Casimir bounds for a Heisenberg magnet in a field on a graph of six sites and eight bonds

Site i has spin sᵢ and spin vector Sᵢ (ħ = 1). Enclose the lowest eigenvalue E₀ of
  (a) H = 2S₁·S₂ + 2S₁·S₃ + 2S₂·S₄ + 3S₂·S₅ + 2S₃·S₄ + 3S₃·S₅ − S₄·S₆ + 2S₅·S₆ − 4Σᵢ Sᵢᶻ, with all spins 1
  (b) H = S₁·S₂ + S₁·S₃ + 4S₂·S₄ + 4S₂·S₅ + 4S₃·S₄ + 4S₃·S₅ + S₄·S₆ + S₅·S₆ − 11Σᵢ Sᵢᶻ, with all spins 3/2

(a) Giving each term its own lowest eigenvalue, E₀ ≥ −57. Larger blocks can do better, and the addition of angular momenta solves some of them.

If the spins of two groups of sites add up to p ≥ q, the scalar product of their spin vectors is at least −q(p + 1). Two groups of sites whose spins add up to p and q have, at total spin S, a scalar product of at least [S(S+1) − p(p+1) − q(q+1)]/2. When a block's field μ equals one of its allowed values of S, S(S+1)/2 − μS is least there. Allowing single bonds to take shares of the field, write H as the sum of the left sides in
  −S₄·S₆ ≥ −1
  2[S₁·S₂ − (S₁ + S₂)ᶻ] ≥ 2[(2 − 2·2)/2 − 1] = −4
  2[S₁·S₃ − (S₁ + S₃)ᶻ] ≥ −4
  2[S₂·S₄ − (S₂ + S₄)ᶻ] ≥ −4
  3S₂·S₅ ≥ −3·1·2 = −6
  2[S₃·S₄ − (S₃ + S₄)ᶻ] ≥ −4
  3S₃·S₅ ≥ −6
  2[S₅·S₆ − 2(S₅ + S₆)ᶻ] ≥ 2[(6 − 2·2)/2 − 4] = −6
The shared terms add up: −2 − 2 = −4 for S₁ᶻ, S₂ᶻ, S₃ᶻ, S₄ᶻ; −2·2 = −4 for S₅ᶻ, S₆ᶻ. So E₀ ≥ −35.

Allowing stars (a site with some of its neighbours), write H as the sum of the left sides in
  −S₄·S₆ ≥ −1
  S₂·(S₁ + S₄) − 2(S₁ + S₂ + S₄)ᶻ ≥ (6 − 2 − 6)/2 − 4 = −5
  S₂·(S₁ + S₄ + S₅) ≥ −1·4 = −4
  S₃·(S₁ + S₄) − 2(S₁ + S₃ + S₄)ᶻ ≥ −5
  S₃·(S₁ + S₄ + S₅) ≥ −4
  S₅·(S₂ + S₃) ≥ −1·3 = −3
  S₅·(S₂ + S₆) − 2(S₂ + S₅ + S₆)ᶻ ≥ −5
  S₅·(S₃ + S₆) − 2(S₃ + S₅ + S₆)ᶻ ≥ −5
Here 1 + 1 = 2 for S₁·S₂, S₂·S₄, S₁·S₃, S₃·S₄, S₅·S₆; −1·2 − 1·2 = −4 for S₂ᶻ, S₁ᶻ, S₄ᶻ, S₃ᶻ, S₅ᶻ, S₆ᶻ; 1 + 1 + 1 = 3 for S₂·S₅, S₃·S₅. So E₀ ≥ −32.

Allowing bipartite blocks (two groups with every bond between them), write H as the sum of the left sides in
  −S₄·S₆ ≥ −1
  3(−S₆ᶻ) ≥ −3
  (1/2)[S₅·S₆ − 2(S₅ + S₆)ᶻ] ≥ (1/2)[(6 − 2·2)/2 − 4] = −3/2
  (3/2)S₅·(S₂ + S₃ + S₆) ≥ −(3/2)·1·4 = −6
  (1/2)[(S₁ + S₄)·(S₂ + S₃) − 2(S₁ + S₂ + S₃ + S₄)ᶻ] ≥ (1/2)[(6 − 2·6)/2 − 4] = −7/2
  (3/2)[(S₂ + S₃)·(S₁ + S₄ + S₅) − 2(S₁ + S₂ + S₃ + S₄ + S₅)ᶻ] ≥ (3/2)[(6 − 6 − 12)/2 − 4] = −15
Here −3 − (1/2)·2 = −4 for S₆ᶻ; 1/2 + 3/2 = 2 for S₅·S₆, S₁·S₂, S₁·S₃, S₂·S₄, S₃·S₄; −(1/2)·2 − (3/2)·2 = −4 for S₅ᶻ, S₁ᶻ, S₄ᶻ, S₂ᶻ, S₃ᶻ; 3/2 + 3/2 = 3 for S₂·S₅, S₃·S₅. So E₀ ≥ −30.

For an upper bound, take the state with
  S₁ + S₄ + S₅ (spin 3) and S₂ + S₃ (spin 2) coupled to spin 1 up, with scalar product −8 and ⟨S₁ᶻ⟩ = ⟨S₄ᶻ⟩ = ⟨S₅ᶻ⟩ = 2/3, ⟨S₂ᶻ⟩ = ⟨S₃ᶻ⟩ = −1/2
  S₆ᶻ = 1
In a group of sites at its largest spin p, Sᵢ acts as sᵢ/p times the group's spin, and an inner bond gives sᵢsⱼ. The moments follow from a rule: if spins p and q are coupled to total spin S with Sᶻ = S, the first has the mean z component [S(S+1) + p(p+1) − q(q+1)]/(2S + 2). A bond between separate factors of the state gives ⟨Sᵢᶻ⟩⟨Sⱼᶻ⟩. This gives ⟨H⟩ = 2·(−4/3) + 2·(−4/3) + 2·(−4/3) + 3·(−4/3) + 2·(−4/3) + 3·(−4/3) − 2/3 + 2·(2/3) − 4·2 = −26.

Hence −30 ≤ E₀ ≤ −26, a gap of 15% of the trial energy's depth below the spectrum's mean (at 0). Numerically (uncertified) E₀ ≈ −26.7790, so the lower bound has 81% of the slack.

(b) Term by term, E₀ ≥ −174.

Allowing single bonds to take shares of the field, write H as the sum of the left sides in
  5(−S₁ᶻ) ≥ −15/2
  5(−S₆ᶻ) ≥ −15/2
  S₁·S₂ − 3(S₁ + S₂)ᶻ ≥ (12 − 2·(15/4))/2 − 9 = −27/4
  S₁·S₃ − 3(S₁ + S₃)ᶻ ≥ −27/4
  4[S₂·S₄ − (S₂ + S₄)ᶻ] ≥ 4[(2 − 2·(15/4))/2 − 1] = −15
  4[S₂·S₅ − (S₂ + S₅)ᶻ] ≥ −15
  4[S₃·S₄ − (S₃ + S₄)ᶻ] ≥ −15
  4[S₃·S₅ − (S₃ + S₅)ᶻ] ≥ −15
  S₄·S₆ − 3(S₄ + S₆)ᶻ ≥ −27/4
  S₅·S₆ − 3(S₅ + S₆)ᶻ ≥ −27/4
Here −5 − 1·3 − 1·3 = −11 for S₁ᶻ, S₆ᶻ; −1·3 − 4 − 4 = −11 for S₂ᶻ, S₃ᶻ; −4 − 4 − 1·3 = −11 for S₄ᶻ, S₅ᶻ. So E₀ ≥ −102. Allowing stars gains nothing.

Allowing bipartite blocks, write H as the sum of the left sides in
  (15/2)(−S₁ᶻ) ≥ −45/4
  (15/2)(−S₆ᶻ) ≥ −45/4
  2[(S₂ + S₃)·(S₄ + S₅) − 2(S₂ + S₃ + S₄ + S₅)ᶻ] ≥ 2[(6 − 2·12)/2 − 4] = −26
  (S₂ + S₃)·(S₁ + S₄ + S₅) − (7/2)(S₁ + S₂ + S₃ + S₄ + S₅)ᶻ ≥ (63/4 − 12 − 99/4)/2 − 49/4 = −91/4
  (S₄ + S₅)·(S₂ + S₃ + S₆) − (7/2)(S₂ + S₃ + S₄ + S₅ + S₆)ᶻ ≥ −91/4
Here −15/2 − 1·(7/2) = −11 for S₁ᶻ, S₆ᶻ; 2 + 1 + 1 = 4 for S₂·S₄, S₂·S₅, S₃·S₄, S₃·S₅; −2·2 − 1·(7/2) − 1·(7/2) = −11 for S₂ᶻ, S₃ᶻ, S₄ᶻ, S₅ᶻ. So E₀ ≥ −94.

For an upper bound, take the state with
  S₂ + S₃ (spin 3) and S₄ + S₅ (spin 3) coupled to spin 2 up, with scalar product −9 and ⟨S₂ᶻ⟩ = ⟨S₃ᶻ⟩ = ⟨S₄ᶻ⟩ = ⟨S₅ᶻ⟩ = 1/2
  S₁ᶻ = S₆ᶻ = 3/2
This gives ⟨H⟩ = (3/2)·(1/2) + (3/2)·(1/2) + 4·(−9/4) + 4·(−9/4) + 4·(−9/4) + 4·(−9/4) + (1/2)·(3/2) + (1/2)·(3/2) − 11·5 = −88.

Hence −94 ≤ E₀ ≤ −88, a gap of 6.8% of the trial energy's depth below the spectrum's mean (at 0). Numerically E₀ ≈ −89.0431, so the lower bound has 83% of the slack.